The first electron miniband of a nonpolar ZnO/MgZnO superlattice with three layers in 3.8 nm

At zero in-plane momentum, an electron's envelope u(z) has H = −(d/dz) p (d/dz) + V, with p = (38.1/m) meV nm² for a relative mass m. These model layers repeat without end:

layer | material | d (nm) | V (meV) | m
1 | Mg0.3Zn0.7O | 0.8 | 420 | 0.3
2 | ZnO | 2.5 | 0 | 0.24
3 | Mg0.1Zn0.9O | 0.5 | 140 | 0.26

Enclose miniband 1 for all Bloch vectors, in meV.

All bounds are rounded outwards (lower ones down, upper ones up). Widths, gaps and percentages come from the printed bounds.

A free (Neumann) cut lets u jump, so it can only lower the levels. A hard (Dirichlet) one forces u = 0, and can only raise them. Neither leaves any dependence on the Bloch vector. Cutting all three interfaces leaves boxes with levels V + p(jπ/d)², from j = 0 if free and j = 1 if hard. Here p ≈ 127.0, 158.75, 146.54 and pπ²/d² ≈ 1958, 250.7, 5785. Rounded outwards, the free levels start 0, 140 and the hard ones 251, 1003.

Each level is certified by a count. A layer's solution with end values u and w gives ⟨H − E⟩ = a(u² + w²) − 2buw, where q = √(|E − V|/p), a = pq cot qd and b = pq/sin qd (hyperbolic if E < V). Adding these forms gives an exact Schur complement, a cyclic matrix in which neighbouring interfaces couple by −b (the last by +b if u is antiperiodic). So the levels below E number Σ ⌊qd/π⌋, over layers with E > V, plus that matrix's negative pivots (Wittrick–Williams).

By Floquet theory the bottom of miniband 1 is the first periodic level. At E = 71.4, with p and q unrounded in the later columns:

layer | E − V | q | qd | a | b
1 | −348.6 | 1.6568 | 1.325 | 242.37 | 120.30
2 | 71.4 | 0.6706 | 1.677 | −11.31 | 107.06
3 | −68.6 | 0.6842 | 0.342 | 304.42 | 287.44

From the interface before layer 1, the diagonal is 546.79, 231.06, 293.11 and the corner entry −287.44. These rounded entries have pivots 547, 205, 0.25, of the same signs as the exact ones, so the count is 0 + 0 = 0 and the bottom is above 71.4.

The top of miniband 1 is the first antiperiodic level. At E = 112.3:

layer | E − V | q | qd | a | b
1 | −307.7 | 1.5565 | 1.245 | 233.406 | 124.098
2 | 112.3 | 0.8411 | 2.103 | −78.570 | 154.922
3 | −27.7 | 0.4348 | 0.217 | 297.679 | 290.781

From the interface before layer 1, the diagonal is 531.085, 154.836, 219.109 and the corner entry 290.781. These rounded entries have pivots 531, 126, −0.22, of the same signs as the exact ones, so the count is 0 + 1 = 1 and the top is below 112.3.

Bisecting on the same count gives the levels for each choice of cut:

cut at | bottom ≥ | top ≤ | excess over the last row's width | time
every interface | 0 | 251 | 515% | –
middle of layer 1 only | 70.5 | 113.2 | 4.6% | 53 ms on average
middle of layer 2 only | 69 | 272 | 397% | –
middle of layer 3 only | 49.2 | 133.4 | 106% | –
no cut | 71.45 | 112.27 | – | 35 ms

The free cut in layer 1 loses about 0.95 at the bottom. Adding γu² just after it and subtracting γu² just before it changes nothing in the uncut crystal, but makes the bound 71.25 at γ = 15, 71.45 at γ = 29 and 70.53 at γ = 58 meV nm. These γ are chosen from the uncut crystal's edge state, as about half, once and twice its p(du/dz)/u ≈ 29.2 there.

With no cut, the bottom is also at most 71.46 and the top at least 112.26, so the width lies in [40.80, 40.82]. Miniband 2 starts in [277.92, 277.93], so the gap above lies in [165.65, 165.67].